Ground-state bootstrap of an anharmonic well in a magnetic field

A spinless particle of unit mass and charge moves in ℝ², with ħ = 1, in a uniform field B = 3 across the plane. H = ½(p − A)² + V, with A = ½B(−y, x) and
  V = 0.25(x² + y²) + 0.1(x² + y²)² + 0.25(x² + y²)³.
Bound the ground energy E₀ on both sides.

Bounds, including those on trial energies, are rounded outwards (lower ones down, upper ones up). Widths and growth factors come from the printed numbers.

Expanded,
  H = 0.5p_x² + 0.5p_y² − 1.5xp_y + 1.5yp_x + 0.25x⁶ + 0.75x⁴y² + 0.75x²y⁴ + 0.25y⁶ + 0.1x⁴ + 0.2x²y² + 0.1y⁴ + 1.375x² + 1.375y².
Means are averaged over the symmetries (x, y) → (−x, −y); y → −y with complex conjugation; (x, y) → (y, −x). H also conserves xp_y − yp_x. The equations of motion are
  i[H, x] = p_x + 1.5y
  i[H, y] = p_y − 1.5x
  i[H, p_x] = 1.5p_y − 1.5x⁵ − 3x³y² − 1.5xy⁴ − 0.4x³ − 0.4xy² − 2.75x
  i[H, p_y] = −1.5p_x − 1.5x⁴y − 3x²y³ − 1.5y⁵ − 0.4x²y − 0.4y³ − 2.75y
and stationarity gives
  O = xp_x: ⟨p_x²⟩ + 1.5⟨xp_y⟩ + 1.5⟨yp_x⟩ − 1.5⟨x⁶⟩ − 3⟨x⁴y²⟩ − 1.5⟨x²y⁴⟩ − 0.4⟨x⁴⟩ − 0.4⟨x²y²⟩ − 2.75⟨x²⟩ = 0
  O = yp_y: ⟨p_y²⟩ − 1.5⟨xp_y⟩ − 1.5⟨yp_x⟩ − 1.5⟨x⁴y²⟩ − 3⟨x²y⁴⟩ − 1.5⟨y⁶⟩ − 0.4⟨x²y²⟩ − 0.4⟨y⁴⟩ − 2.75⟨y²⟩ = 0
No operator lowers the ground energy, so ⟨O†[H, O]⟩ ≥ 0:
  O = x − iy: −⟨xp_y⟩ + ⟨yp_x⟩ + 1.5⟨x²⟩ + 1.5⟨y²⟩ + 1 ≥ 0
  O = p_x + ip_y: −1.5⟨p_x²⟩ − 1.5⟨p_y²⟩ + 1.5⟨x⁵p_y⟩ − 1.5⟨x⁴yp_x⟩ + 3⟨x³y²p_y⟩ − 3⟨x²y³p_x⟩ + 1.5⟨xy⁴p_y⟩ − 1.5⟨y⁵p_x⟩ + 0.4⟨x³p_y⟩ − 0.4⟨x²yp_x⟩ + 0.4⟨xy²p_y⟩ − 0.4⟨y³p_x⟩ + 2.75⟨xp_y⟩ − 2.75⟨yp_x⟩ + 4.5⟨x⁴⟩ + 9⟨x²y²⟩ + 4.5⟨y⁴⟩ + 0.8⟨x²⟩ + 0.8⟨y²⟩ + 2.75 ≥ 0
  O = p_x − ip_y: 1.5⟨p_x²⟩ + 1.5⟨p_y²⟩ − 1.5⟨x⁵p_y⟩ + 1.5⟨x⁴yp_x⟩ − 3⟨x³y²p_y⟩ + 3⟨x²y³p_x⟩ − 1.5⟨xy⁴p_y⟩ + 1.5⟨y⁵p_x⟩ − 0.4⟨x³p_y⟩ + 0.4⟨x²yp_x⟩ − 0.4⟨xy²p_y⟩ + 0.4⟨y³p_x⟩ − 2.75⟨xp_y⟩ + 2.75⟨yp_x⟩ + 4.5⟨x⁴⟩ + 9⟨x²y²⟩ + 4.5⟨y⁴⟩ + 0.8⟨x²⟩ + 0.8⟨y²⟩ + 2.75 ≥ 0
  O = p_x − ix: −⟨p_x²⟩ + 1.5⟨xp_y⟩ − 1.5⟨yp_x⟩ − 1.5⟨x⁶⟩ − 3⟨x⁴y²⟩ − 1.5⟨x²y⁴⟩ + 3.35⟨x⁴⟩ + 4.1⟨x²y²⟩ + 0.75⟨y⁴⟩ − 2.15⟨x²⟩ + 0.2⟨y²⟩ + 1.875 ≥ 0
  O = p_y − iy: −⟨p_y²⟩ + 1.5⟨xp_y⟩ − 1.5⟨yp_x⟩ − 1.5⟨x⁴y²⟩ − 3⟨x²y⁴⟩ − 1.5⟨y⁶⟩ + 0.75⟨x⁴⟩ + 4.1⟨x²y²⟩ + 3.35⟨y⁴⟩ + 0.2⟨x²⟩ − 2.15⟨y²⟩ + 1.875 ≥ 0
Products of x and p are Weyl-ordered.

The lowest Landau level and V ≥ 0 give E₀ ≥ 1.5. With mixed moments, H equals 1.8494 + v†Gv, where the positive pivots of G's Gaussian elimination show that it is a sum of squares:
  v = (p_y, ip_x, iy³, ix²y, x³, iy, x), G = [0.5, −0.3572, −0.1487, −0.256, 0, −0.8897, −0.75; −0.3572, 0.5, 0, 0, 0.1119, 0.75, 0.9597; −0.1487, 0, 0.25, 0.375, −0.04864, 0.05, 0.0392; −0.256, 0, 0.375, 0.75, −0.0837, 0.1, 0.0674; 0, 0.1119, −0.04864, −0.0837, 0.25, 0.0524, 0.05; −0.8897, 0.75, 0.05, 0.1, 0.0524, 1.8211, 1.533; −0.75, 0.9597, 0.0392, 0.0674, 0.05, 1.533, 1.9667], pivots ≈ 0.50, 0.24, 0.16, 0.18, 0.20, 0.0037, 0.0037
So E₀ ≥ 1.8494.

By themselves, squares O†O with O above weight 3 add nothing, since their leading terms can't cancel. They count in the rows that impose both ⟨O†O⟩ ≥ 0 and ⟨O†[H, O]⟩ ≥ 0. The weights are 1 for x and y and 3 for each momentum. The table has the least and greatest ⟨H⟩ that the constraints allow, for all O up to a weight, from exactly checked semidefinite duals. The width between them is relative to E₀ − min V ≈ 1.89.

constraints | free moments | lower | upper | width | seconds
squares only | 9 | 1.858 | none | — | 0.02
both, weight 3 | 11 | 1.858 | 2.06 | 0.11 | 0.06
both, weight 4 | 18 | 1.8853 | 1.909 | 0.013 | 0.1
both, weight 5 | 28 | 1.89153 | 1.89229 | 4.0×10⁻⁴ | 0.2
both, weight 6 | 37 | 1.8917808 | 1.8917861 | 2.8×10⁻⁶ | 0.7
both, weight 7 | 52 | 1.89178487 | 1.89178488 | 5.3×10⁻⁹ | 2

A trial state with 46 oscillator states a mode gives E₀ ≤ 1.89178488. With constraints left out at weight 4, each bound's distance from the opposite end of the best interval, [1.89178487, 1.89178488], grows by the factor in brackets:

restriction | lower | upper
momenta appear in no product | 1.858 (×5.2) | 2.06 (×9.8)
no O above weight 3 mixes variables | 1.858 (×5.2) | 2.05 (×9.2)
⟨O†[H, O]⟩ ≥ 0 only to weight 3, stationarity kept | 1.858 (×5.2) | 1.915 (×1.3)
⟨O†O⟩ only to weight 3 | 1.858 (×5.2) | 2.06 (×9.8)

With ⟨H⟩ at most the trial state's energy, the constraints bound other means, beside uncertified values.

mean of | certified at weight 4 | an optimum with squares only
L = xp_y − yp_x | [−0.003, 0.015] | 0 within 10⁻⁴
x² + y² | [0.457, 0.469] | 0.47
(x² + y²)² | [0.402, 0.426] | 0.45

The trial states (x + iy)ᵐ exp(−(x² + y²)/4v) have energies
  m = 0: 0.25/v + 2.75v + 0.8v² + 12v³ ≤ 1.908 at v = 0.23
  m = 1: 0.5/v − 1.5 + 5.5v + 2.4v² + 48v³ ≤ 2.580 at v = 0.2
At B = 0, weight 4 and a trial state put the ground energy in [1.297, 1.314], so the diamagnetic shift is in [0.5777, 0.5948]. In other fields, at weight 4:

B | E₀ | ⟨xp_y − yp_x⟩
1.5 | [1.456, 1.482] | [−0.007, 0.015]
4.5 | [2.475, 2.491] | [−0.002, 0.037]
6 | [3.146, 3.159] | [−0.001, 0.050]